Three qubits on a chain with antisymmetric exchange, and one mode with anisotropic coupling

With Pauli matrices X, Y, Z and an untruncated oscillator a, in units of a's quantum,
H = 0.5(Z₁ + Z₂) + Z₃ + 0.25(X₁Z₂ − Z₁X₂ + X₂Z₃ − Z₂X₃) + a†a + [(0.6X₂ − 0.3iY₂)a† + h.c.].
Bound the ground energy E from below, by sums of squares and by constraints on the ground state's moments.

Bounds are rounded outwards (lower ones down, upper ones up). Gaps and percentages come from the printed numbers.

H is real. A Ritz state with up to 6 quanta gives E ≤ −2.16126662, which is S ≈ 0.0633 below the uncoupled level at −2.098. Dropping the square A†A with A = 0.6X₂ − 0.3iY₂ + a leaves −0.45 + 0.5Z₁ + 0.14Z₂ + Z₃ + 0.25(X₁Z₂ − Z₁X₂ + X₂Z₃ − Z₂X₃), so E ≥ −2.1936, a gap of 0.51 S.

Any other squares A†A may be dropped too, if what remains acts on the qubits alone. Letting A combine a, a† and qubit operators of the same symmetry gives −2.1626, closing 96% of that gap. Further terms in A, the best pair first, with the runners-up in brackets:
Z₂a and Z₂a†: −2.16166, 99% closed (in their place, the pair with Z₂Z₃a would reach about −2.16167 and that with Z₁Z₂a −2.16167).
Z₃a and Z₃a†: −2.16144, 99% closed (in their place, the pair with Z₂Z₃a would reach about −2.16144 and that with X₃a −2.16161).

Allowing every A that is linear in the oscillator is the same as minimizing ⟨H⟩ over moments of degree 2 with all ⟨A†A⟩ ≥ 0, and gives −2.16126718. An eigenstate also has ⟨[H, O]⟩ = 0.
A ground state has ⟨O†[H, O]⟩ ≥ 0 as well, since O cannot lower its energy. One case limits the fourth moment:
O = a²: ⟨1.2X₂a†²a − 0.6iY₂a†²a + 2a†²a²⟩ ≤ 0.

In the table O runs over the products whose commutator fits the degree, and ⟨Oᵢ†[H, Oⱼ]⟩ is a positive matrix. A row keeps the bound from a subset of its constraints if that came out higher.
constraints | moments | lower bound | gap/S | time
degree 2: squares | 199 | −2.16126718 | 8.8e-6 | 80 ms
and [H, O] | 199 | −2.16126664 | 3.2e-7 | 0.1 s
and O†[H, O] | 199 | −2.16126664* | 3.2e-7 | 1 s
degree 4: squares alone | 491 | −2.16126718 | 8.8e-6 | 0.6 s
and O†[H, O] for O = a² | 491 | −2.16126664 | 3.2e-7 | 0.6 s
and [H, O] | 491 | −2.16126664 | 3.2e-7 | 1 s
and O†[H, O] | 491 | −2.16126664* | 3.2e-7 | 20 s
*Proved, but the solver was too inaccurate to tell whether these constraints give more.
Squares of degree 4 alone gain nothing, as their quartic terms cannot cancel. The solver's residuals are bounded with the ground state's ‖aᵏψ‖ ≤ 0.9ᵏ, which follows from taking those powers for O. Maximizing ⟨H⟩ under the last row's constraints gives E ≤ −2.1612611 with no trial state.

With ⟨H⟩ held below the Ritz bound, the sixth row encloses these moments of the equal mixture of ground states:
moment | first row's optimum (uncertified) | proved
⟨Z₁⟩ | −0.865 | [−0.8649, −0.8648]
⟨Z₂⟩ | −0.905 | [−0.9054, −0.9053]
⟨Z₃⟩ | −0.971 | [−0.9712, −0.9711]
⟨X₁Z₂⟩ | −0.457 | [−0.4566, −0.4565]
⟨Z₁X₂⟩ | 0.081 | [0.0808, 0.0809]
⟨X₂Z₃⟩ | −0.003 | [−0.0029, −0.0028]
⟨Z₂X₃⟩ | 0.229 | [0.2290, 0.2291]
⟨X₂a⟩ | −0.236 | [−0.2359, −0.2358]
⟨iY₂a⟩ | 0.156 | [0.1564, 0.1565]